From DQ towards DQG, one inequality at a time: H₂SiAsH, (8e, 7o)

The model geometry is planar Cs, with these bond lengths in Å: Si–As 2.17; Si–H1 1.49; Si–H2 1.49; As–H3 1.53. Angles: H1–Si–As 122°, H2–Si–As 127°, H3–As–Si 89°. Dihedral: H1–Si–As–H3 180°. H is the Coulomb Hamiltonian of 8 electrons in the 7 natural orbitals of a ¹A′ CASSCF/cc-pVDZ solution, with 21 inner orbitals (16 a′, 5 a″) kept full. This finite model is defined by its integrals in double precision, and its lower bounds say nothing about the continuum.

Orbitals (Cs labels; main atomic weights):
1 (a′): σ(Si–As); As 4p 53%, As 4s 25%
2 (a′): σ(Si–H2); H2 1s 51%, Si 3p 34%
3 (a′): σ(As–H3); As 4p 49%, H3 1s 46%
4 (a″): π(Si–As); As 4p 60%, Si 3p 39%
5 (a″): π*(Si–As); Si 3p 58%, As 4p 40%
6 (a′): σ*(As–H3); H3 1s 35%, As 4p 35%
7 (a′): σ*(Si–H2); H2 1s 29%, Si 3s 18%, Si 3p 17%

The determinant Φ with occupations |2222000⟩ lies at −2524.8098 hartree. E is H's lowest singlet eigenvalue, in millihartree (mEh) from there, and −E will be called the correlation energy. Starting from the DQ lower bound, how much does each short violated inequality of type G buy?

Energy bounds are rounded outwards (lower ones down, upper ones up). The gaps and percentages that follow come from the printed numbers.

⟨H⟩ is linear in the one- and two-electron density matrices (the moments), so its minimum under conditions that every state obeys is a lower bound, here certified in interval arithmetic. The minimizing moments are called the optimum. With annihilators a, occupations n = a†a and their total N, ⟨B†B⟩ ≥ 0 for any linear combination B of monomials aa (D), a†a† (Q) or a†a (G). The moments are spin-invariant, and obey the sum rules ⟨X(N − 8)⟩ = ⟨XS_z⟩ = 0 for X = 1 or a†a.

Full CI (260 ¹A′ functions) gives a state Ψ with the leading weights |2222000⟩ 0.920, |2220200⟩ 0.046, |2202020⟩ 0.0086, |2022002⟩ 0.0046, |2202011⟩ 0.0037, |2022011⟩ 0.0036 and occupations 1.989, 1.978, 1.970, 1.900, 0.105, 0.035, 0.024. Ψ proves E ≤ −56.40 and is numerically exact, so a lower bound's gap to that is its own slack. DQ gives E ≥ −143.2, a gap of 154% of the correlation energy, and DQG gives E ≥ −62.36 (11%, in 0.1 s). Each step below finds a few monomials that expose a violation in the last optimum, imposes the condition on all their combinations (a small block of its matrix), and minimizes again. Progress is given as a share of the way from DQ to DQG. Moments are uncertified, and those of the DQ optimum include the occupations 1.855, 1.792, 1.849, 1.857, 0.279, 0.203, 0.166.

Step 1. The optimum violates G on orbital 4 [π(Si–As)]. For B = a†₄↑a₄↓, B†B = (1−n₄↑)n₄↓ = n₄↓ − n₄↑n₄↓ has the mean 0.003 in Ψ, but −0.026 in that optimum. Then E ≥ −142.4, up by 0.8, and 1.0% of the way.

Step 2. The optimum violates G on orbitals 4 [π(Si–As)], 5 [π*(Si–As)], 6 [σ*(As–H3)] and 7 [σ*(Si–H2)]. Take B₁ = a†₄↑a₅↑ and B₂ = a†₇↑a₆↑.
rounded mean of | Ψ | after step 1
B₁†B₁ = (1−n₄↑)n₅↑ = n₅↑ − n₄↑n₅↑ | 0.049 | 0.072
B₂†B₂ = n₆↑(1−n₇↑) = n₆↑ − n₆↑n₇↑ | 0.017 | 0.015
B₁†B₂ = a†₅↑a₄↑a†₇↑a₆↑ = a†₅↑a†₇↑a₆↑a₄↑ | 0.000 | −0.069
In the last column the cross term's size exceeds the Cauchy–Schwarz limit √(0.072×0.015) = 0.033. For B = B₁ + B₂, ⟨B†B⟩ = 0.072 + 0.015 − 2×0.069 = −0.051, against 0.066 in Ψ. Then E ≥ −142.1, up by 0.3, and 1.4% of the way.

Step 3. The optimum violates G on orbitals 4 [π(Si–As)], 5 [π*(Si–As)], 6 [σ*(As–H3)] and 7 [σ*(Si–H2)]. Take B₁ = a†₅↓a₄↓, B₂ = a†₄↑a₅↑ and B₃ = a†₆↑a₇↑.
rounded mean of | Ψ | after step 2
B₁†B₁ = n₄↓(1−n₅↓) = n₄↓ − n₄↓n₅↓ | 0.946 | 0.854
B₂†B₂ = (1−n₄↑)n₅↑ = n₅↑ − n₄↑n₅↑ | 0.049 | 0.073
B₃†B₃ = (1−n₆↑)n₇↑ = n₇↑ − n₆↑n₇↑ | 0.012 | 0.003
B₁†B₂ = a†₄↓a₅↓a†₄↑a₅↑ = a†₄↑a†₄↓a₅↓a₅↑ | −0.210 | −0.246
B₁†B₃ = a†₄↓a₅↓a†₆↑a₇↑ = a†₄↓a†₆↑a₇↑a₅↓ | 0.000 | −0.056
B₂†B₃ = a†₅↑a₄↑a†₆↑a₇↑ = a†₅↑a†₆↑a₇↑a₄↑ | 0.000 | −0.039
For B = B₁ + 2B₂ + 2B₃, the last column gives ⟨B†B⟩ = 0.854 + 4×0.073 + 4×0.003 − 4×0.246 − 4×0.056 − 8×0.039 = −0.362, against 0.350 in Ψ. Then E ≥ −140.2, up by 1.9, and 3.7% of the way.

Step 4. The optimum violates G on orbitals 1 [σ(Si–As)] and 4 [π(Si–As)]. Take B₁ = a†₄↑a₁↓ and B₂ = a†₁↑a₄↓.
rounded mean of | Ψ | after step 3
B₁†B₁ = n₁↓(1−n₄↑) = n₁↓ − n₁↓n₄↑ | 0.048 | 0.019
B₂†B₂ = (1−n₁↑)n₄↓ = n₄↓ − n₁↑n₄↓ | 0.004 | 0.008
B₁†B₂ = a†₁↓a₄↑a†₁↑a₄↓ = −a†₁↑a†₁↓a₄↓a₄↑ | −0.011 | −0.039
In the last column the cross term's size exceeds the Cauchy–Schwarz limit √(0.019×0.008) = 0.012. For B = B₁ + B₂, ⟨B†B⟩ = 0.019 + 0.008 − 2×0.039 = −0.051, against 0.030 in Ψ. Then E ≥ −139.5, up by 0.7, and 4.6% of the way.

Step 5. The optimum violates G on orbitals 4 [π(Si–As)], 5 [π*(Si–As)], 6 [σ*(As–H3)] and 7 [σ*(Si–H2)]. Take B₁ = a†₅↓a₄↓, B₂ = a†₄↑a₅↑ and B₃ = a†₇↑a₆↑.
rounded mean of | Ψ | after step 4
B₁†B₁ = n₄↓(1−n₅↓) = n₄↓ − n₄↓n₅↓ | 0.946 | 0.847
B₂†B₂ = (1−n₄↑)n₅↑ = n₅↑ − n₄↑n₅↑ | 0.049 | 0.084
B₃†B₃ = n₆↑(1−n₇↑) = n₆↑ − n₆↑n₇↑ | 0.017 | 0.056
B₁†B₂ = a†₄↓a₅↓a†₄↑a₅↑ = a†₄↑a†₄↓a₅↓a₅↑ | −0.210 | −0.246
B₁†B₃ = a†₄↓a₅↓a†₇↑a₆↑ = a†₄↓a†₇↑a₆↑a₅↓ | 0.000 | −0.022
B₂†B₃ = a†₅↑a₄↑a†₇↑a₆↑ = a†₅↑a†₇↑a₆↑a₄↑ | 0.000 | −0.069
For B = B₁ + 3B₂ + 2B₃, the last column gives ⟨B†B⟩ = 0.847 + 9×0.084 + 4×0.056 − 6×0.246 − 4×0.022 − 12×0.069 = −0.565, against 0.195 in Ψ. Then E ≥ −136.0, up by 3.5, and 8.9% of the way.

Step 6. The optimum violates G on orbitals 2 [σ(Si–H2)], 4 [π(Si–As)] and 5 [π*(Si–As)]. Take B₁ = a†₂↑a₅↓ and B₂ = a†₂↑a₄↓.
rounded mean of | Ψ | after step 5
B₁†B₁ = (1−n₂↑)n₅↓ = n₅↓ − n₂↑n₅↓ | 0.001 | 0.047
B₂†B₂ = (1−n₂↑)n₄↓ = n₄↓ − n₂↑n₄↓ | 0.010 | 0.038
B₁†B₂ = (1 − n₂↑)a†₅↓a₄↓ | 0.000 | 0.062
In the last column the cross term's size exceeds the Cauchy–Schwarz limit √(0.047×0.038) = 0.042. For B = B₁ − B₂, ⟨B†B⟩ = 0.047 + 0.038 − 2×0.062 = −0.039, against 0.011 in Ψ. Then E ≥ −135.9, up by 0.1, and 9.0% of the way.

Step 7. The optimum violates G on orbitals 3 [σ(As–H3)], 4 [π(Si–As)], 5 [π*(Si–As)] and 6 [σ*(As–H3)]. Take B₁ = a†₆↑a₅↓, B₂ = a†₃↑a₄↓ and B₃ = a†₃↑a₅↓.
rounded mean of | Ψ | after step 6
B₁†B₁ = n₅↓(1−n₆↑) = n₅↓ − n₅↓n₆↑ | 0.050 | 0.077
B₂†B₂ = (1−n₃↑)n₄↓ = n₄↓ − n₃↑n₄↓ | 0.014 | 0.036
B₃†B₃ = (1−n₃↑)n₅↓ = n₅↓ − n₃↑n₅↓ | 0.001 | 0.032
B₁†B₂ = a†₅↓a₆↑a†₃↑a₄↓ = a†₃↑a†₅↓a₆↑a₄↓ | −0.001 | 0.022
B₁†B₃ = −n₅↓a†₃↑a₆↑ | 0.000 | 0.056
B₂†B₃ = (1 − n₃↑)a†₄↓a₅↓ | 0.000 | −0.028
For B = B₁ − B₂ − B₃, the last column gives ⟨B†B⟩ = 0.077 + 0.036 + 0.032 − 2×0.022 − 2×0.056 − 2×0.028 = −0.067, against 0.067 in Ψ. Then E ≥ −135.6, up by 0.3, and 9.4% of the way.

Step 8. The optimum violates G on orbitals 5 [π*(Si–As)], 6 [σ*(As–H3)] and 7 [σ*(Si–H2)]. Take B₁ = a†₅↑a₆↓ and B₂ = a†₅↑a₇↓.
rounded mean of | Ψ | after step 7
B₁†B₁ = (1−n₅↑)n₆↓ = n₆↓ − n₅↑n₆↓ | 0.015 | 0.035
B₂†B₂ = (1−n₅↑)n₇↓ = n₇↓ − n₅↑n₇↓ | 0.010 | −0.003
B₁†B₂ = (1 − n₅↑)a†₆↓a₇↓ | −0.001 | 0.028
The last column's −0.003 for B₂ is already impossible, and the cross term makes it worse. For B = B₁ − B₂, ⟨B†B⟩ = 0.035 − 0.003 − 2×0.028 = −0.024, against 0.027 in Ψ. Then E ≥ −135.4, up by 0.2, and 9.6% of the way.

Step 9. The optimum violates G on orbitals 6 [σ*(As–H3)] and 7 [σ*(Si–H2)]. Take B₁ = a†₇↑a₆↓ and B₂ = a†₆↑a₆↓.
rounded mean of | Ψ | after step 8
B₁†B₁ = n₆↓(1−n₇↑) = n₆↓ − n₆↓n₇↑ | 0.013 | 0.035
B₂†B₂ = (1−n₆↑)n₆↓ = n₆↓ − n₆↑n₆↓ | 0.006 | 0.002
B₁†B₂ = −n₆↓a†₆↑a₇↑ | 0.003 | −0.026
In the last column the cross term's size exceeds the Cauchy–Schwarz limit √(0.035×0.002) = 0.008. For B = B₁ + B₂, ⟨B†B⟩ = 0.035 + 0.002 − 2×0.026 = −0.015, against 0.025 in Ψ. Then E ≥ −135.3, up by 0.1, and 9.8% of the way.

Step 10. The optimum violates G on orbitals 1 [σ(Si–As)], 2 [σ(Si–H2)], 4 [π(Si–As)], 5 [π*(Si–As)], 6 [σ*(As–H3)] and 7 [σ*(Si–H2)]. Take B₁ = a†₅↑a₄↑, B₂ = a†₂↑a₆↑ and B₃ = a†₁↑a₇↑.
rounded mean of | Ψ | after step 9
B₁†B₁ = n₄↑(1−n₅↑) = n₄↑ − n₄↑n₅↑ | 0.946 | 0.860
B₂†B₂ = (1−n₂↑)n₆↑ = n₆↑ − n₂↑n₆↑ | 0.003 | 0.050
B₃†B₃ = (1−n₁↑)n₇↑ = n₇↑ − n₁↑n₇↑ | 0.001 | 0.044
B₁†B₂ = a†₄↑a₅↑a†₂↑a₆↑ = −a†₂↑a†₄↑a₆↑a₅↑ | 0.008 | 0.129
B₁†B₃ = a†₄↑a₅↑a†₁↑a₇↑ = −a†₁↑a†₄↑a₇↑a₅↑ | 0.013 | 0.148
B₂†B₃ = a†₆↑a₂↑a†₁↑a₇↑ = −a†₁↑a†₆↑a₇↑a₂↑ | 0.000 | −0.020
For B = B₁ − 3B₂ − 3B₃, the last column gives ⟨B†B⟩ = 0.860 + 9×0.050 + 9×0.044 − 6×0.129 − 6×0.148 − 18×0.020 = −0.316, against 0.856 in Ψ. Then E ≥ −135.1, up by 0.2, and 10% of the way.

Some later steps, taken in the same way:
step | type | the block's lowest eigenvalue | E ≥ | of the way | gap over −E
15 | G | −0.0091 | −134.0 | 11% | 138%
20 | G | −0.0085 | −133.3 | 12% | 136%
30 | G | −0.0035 | −132.1 | 14% | 134%
36 | G | −0.00019 | −132.1 | 14% | 134%

At step 10, withdrawing the block of step 1, 2, 3, 4, 5, 6, 7, 8, 9 or 10 would cost under 0.1, under 0.1, 3.1, 1.5, 4.0, 0.1, 0.5, 0.2, 0.1 or 0.2 mEh. After step 36 the search finds nothing more to add. After step 36, the whole matrix still has an eigenvalue of −0.49 in G.